Rydberg blockade on a king's graph with vacancies (38 atoms), at detuning Δ = 0

38 atoms sit on a square grid of spacing 1 (dots are empty):
  1  2  .  .  3  4  5
  .  6  7  8  9 10 11
 12  . 13 14 15  . 16
 17 18 19 20 21  . 22
 23 24 25 26 27 28 29
 30 31 32  .  . 33 34
 35 36  .  . 37 38  .
A radius of 1.6 blockades 96 pairs. No such pair may be doubly excited. In units of half the Rabi frequency, H = −Σ σˣᵢ − Δk on the allowed configurations, where k counts excited atoms and Δ = 0. Bound the lowest energy E₀.

Bounds, including those on Hψ/ψ, ⟨k⟩ and the cliques' levels, are rounded outwards (lower ones down, upper ones up). Widths come from the printed bounds.

Keeping the blockade only inside the cliques {1,2}, {3}, {4,5,10,11}, {6,7,13}, {8,9,14,15}, {12}, {16,22}, {17,18,23,24}, {19,20,25,26}, {21,27}, {28,29,33,34}, {30,31,35,36}, {32}, {37,38} enlarges the space, which can only lower the energy. Each clique is then a superatom whose drive grows as √size, with lowest level −√4 = −2, −√3 > −1.733, −√2 > −1.415 and −√1 = −1, so E₀ ≥ −6×2 − 1.733 − 4×1.415 − 3×1 = −22.393. Keeping it inside the larger parts {1…19} and {20…38}, with 1873 and 1544 states, certified diagonalization gives E₀ ≥ −9.551 − 9.223 = −18.774.

Off-diagonal elements are ≤ 0, so E₀ ≥ min Hψ/ψ for any ψ > 0 (Barta). The N(k) configurations with k excitations leave at most F(k) atoms free to be excited. Take ψ = 0.61ᵏ. Then Hψ/ψ (last column) is lowest for an excited set that leaves the most free:
k | N | F | −k/0.61 − 0.61F ≥
0 | 1 | 38 | −23.18
1 | 38 | 35 | −22.99
2 | 607 | 32 | −22.8
3 | 5353 | 30 | −23.22
4 | 28,797 | 27 | −23.03
5 | 98,714 | 24 | −22.84
6 | 219,284 | 20 | −22.04
7 | 316,014 | 18 | −22.46
8 | 292,989 | 15 | −22.27
9 | 172,929 | 12 | −22.08
10 | 64,580 | 9 | −21.89
11 | 15,006 | 7 | −22.31
12 | 2077 | 4 | −22.12
13 | 156 | 2 | −22.54
14 | 5 | 0 | −22.96
So this ψ gives E₀ ≥ −23.22. From above, ψ = 0.5ᵏ weights the rows by N×0.25ᵏ, mostly k = 1 (2.3%), k = 2 (9.1%), k = 3 (20.0%), k = 4 (26.8%), k = 5 (23.0%), k = 6 (12.8%), k = 7 (4.6%) and k = 8 (1.1%). The unrounded weights give ⟨k⟩ ≥ 4.216, so E₀ ≤ −(2/0.5)⟨k⟩ ≤ −16.86.

Now let ψ be any function of k. Barta gives E₀ ≥ −22.4 if every ratio r(k) = ψ(k+1)/ψ(k) has F(k)r(k) ≤ 22.4 − k/r(k−1). Rounding each down:
  r(0) = 22.4/38 → 0.5894
  r(1) = (22.4 − 1/0.5894)/35 → 0.5915
  r(2) = (22.4 − 2/0.5915)/32 → 0.5943
  r(3) = (22.4 − 3/0.5943)/30 → 0.5784
  r(4) = (22.4 − 4/0.5784)/27 → 0.5734
  r(5) = (22.4 − 5/0.5734)/24 → 0.57
  r(6) = (22.4 − 6/0.57)/20 → 0.5936
  r(7) = (22.4 − 7/0.5936)/18 → 0.5893
  r(8) = (22.4 − 8/0.5893)/15 → 0.5883
  r(9) = (22.4 − 9/0.5883)/12 → 0.5918
  r(10) = (22.4 − 10/0.5918)/9 → 0.6113
  r(11) = (22.4 − 11/0.6113)/7 → 0.6293
  r(12) = (22.4 − 12/0.6293)/4 → 0.8327
  r(13) = (22.4 − 13/0.8327)/2 → 3.394
and finally 22.4 − 14/3.394 ≈ 18 ≥ 0. This is a tridiagonal eigenproblem with squared off-diagonals (k+1)F(k) = 38, 70, 96, 120, 135, 144, 140, 144, 135, 120, 99, 84, 52, 28. Rayleigh's upper bound replaces F(k) by its mean (k+1)N(k+1)/N(k), giving 38, 63.9, 79.4, 86.1, 85.7, 80.0, 70.6, 59.3, 47.8, 37.3, 28.1, 19.9, 12.7, 6.28.

Barta's and Rayleigh's bounds, each optimized separately, with parameters counted after symmetry and widths relative to the 16.89 that driving provably gains:
  ψ(k), from the two tridiagonal eigenvalues (14 parameters): [−22.40, −16.89], 33%
The larger parts do better from below, and narrow that to [−18.774, −16.89], 11%.

Elsewhere ψ(k) gives [−8.23, −7.41] at Δ = −4, [−39.48, −31.34] at Δ = 2 and [−281.40, −280.31] at Δ = 20. For large Δ the ends approach −14Δ − 28/Δ and −14Δ − 6.28/Δ.